Five protons in the 1g9/2 shell with a 1/r repulsion: bounds on the lowest I = 5/2 level

Five protons occupy one j = 9/2 orbit, a finite basis of 10 states. In MeV,
H = 2 n₀ + 1.77 n₂ + 1.63 n₄ + 1.56 n₆ + 1.57 n₈,
where n_J counts the pairs of angular momentum J = 0, 2, …, 8. The pair energies are the matrix elements of 1/r between oscillator orbitals, scaled and rounded. Bound E, the lowest of the two levels with total spin I = 5/2.

After allowing for any numerical error, bounds are rounded outwards (lower ones down, upper ones up), and the certificate's collected terms down. Gaps and percentages come from the printed numbers.

⟨H⟩ depends only on the mean n_J ≥ 0, so minimizing it under any conditions that every state obeys bounds E from below. There are 5·4/2 = 10 pairs, so E ≥ 10·1.56 = 15.6. Written as a sum over pairs, I² fixes X = 6 n₂ + 20 n₄ + 42 n₆ + 72 n₈ at I(I + 1) + 5·3·j(j + 1) = 35/4 + 1485/4 = 380. These sum rules give 15.727, at n₄ = 20/11 and n₆ = 90/11.

The square of the rank-k multipole operator (k = 2, …, 9) can't be negative. Recoupled into pairs, it is G_k = 5 + 2 Σ R_k(J) n_J ≥ 0, with R_k(J) = −10{9/2 9/2 J; 9/2 9/2 k} (a 6j symbol). With v particles unpaired (the seniority), the quasi-spin Casimir gives n₀ = (5 − v)(7 − v)/20. The levels divide into 1 with v = 3 and 1 with v = 5, so n₀ ≤ 2/5.

Of these 9 inequalities the minimum violates three. Each step imposes the violated one that raises the bound most. Bounds come from the unrounded minima.
1. G₂ = 5 + (66 n₀ + 43 n₂ + n₄ − 32 n₆ − 12 n₈)/33 is −95/33 there. Imposing G₂ ≥ 0 gives E ≥ 15.881, at n₄ ≈ 3.81, n₆ = 52/11 and n₈ = 19/13. In its place, G₇ (which was −0.65) would give 15.770 and G₆ (which was −0.57) would give 15.748.
Now all 9 hold. For a certificate, subtract the conditions with rounded multipliers, collect terms, and give all 10 pairs the lowest coefficient:
H ≥ H − 0.0535 G₂ + 0.000748 (X − 380)
≥ −0.55174 + 1.89300 n₀ + 1.70477 n₂ + 1.64333 n₄ + 1.64329 n₆ + 1.64331 n₈
≥ −0.55174 + 10·1.64329 ≥ 15.881.
Leaving out one group at a time, the linear program falls to 15.770 without the even-rank G_k, and can spare seniority or the odd-rank G_k.

Trial states in this sector bound E from above. One of greatest G₂, with n_J ≈ 0, 2.70, 1.94, 2.03, 3.33, gives E ≤ 16.336. The best I = 5/2 vector in 18 determinants (30 ms), with n_J ≈ 0.40, 1.29, 3.37, 1.69, 3.25, gives E ≤ 16.316. (The state of seniority 3 does as well, to three decimals.) The best vector's excess of 0.435 MeV over 15.881 comes from the certificate's terms (multiplier times value in the unrounded state), led by 0.0535·4.76 for G₂ (59%), 0.24971·0.400 for n₀ (23%) and 0.06148·1.29 for n₂ (18%).

For O of the form a†a†a† (T1) or a†a†a (T2), the three-body terms of O†O + OO† ≥ 0 cancel, which leaves 22 matrix conditions on the n_J, of size ≤ 5. Step 1 violates eleven, above all T1 at rank 7/2. That one implies −49 n₀ + 266 n₂ − 3 n₄ − 49 n₆ + 9 n₈ ≥ 0, where step 1 has −230, and this cut alone gives 15.959. With all 22, a minimum (uncertified) has n_J ≈ 0.12, 1.13, 2.27, 4.62, 1.86.
conditions | E ≥ | gap | time
sum rules | 15.727 | 134% | <1 ms
linear program | 15.881 | 99% | <1 ms
+ T1 | 16.058 | 59% | 20 ms
+ T2 | 16.066 | 57% | 40 ms
Gaps to the upper bound are shares of the 0.44 MeV spread of the pair energies. So 16.066 ≤ E ≤ 16.316 MeV, with the lower bound from the T2 row, whose own certificate isn't printed.

Nearby spins have these numbers of levels, two lower bounds and upper bound.
I | levels | linear program | + T1, T2 | E ≤
1/2 | 1 | 15.887 | 16.178 | 16.179
3/2 | 1 | 16.012 | 16.143 | 16.148
5/2 | 2 | 15.881 | 16.066 | 16.316
7/2 | 2 | 15.876 | 15.993 | 16.027
9/2 | 3 | 15.869 | 15.982 | 15.997
11/2 | 2 | 15.861 | 15.970 | 16.216
13/2 | 2 | 15.851 | 15.955 | 15.974
15/2 | 2 | 15.840 | 15.939 | 16.070
A further trial vector, of unrestricted spin, puts the ground state at or below 15.826. Run on all 12 possible spins, listed or not, the linear program leaves I = 19/2 or 25/2 for it, the least bound among the rest being 15.827 at I = 17/2. Adding T1 and T2 proves that I = 25/2, the least bound among the rest being 15.897 at I = 21/2, where only the linear program was run.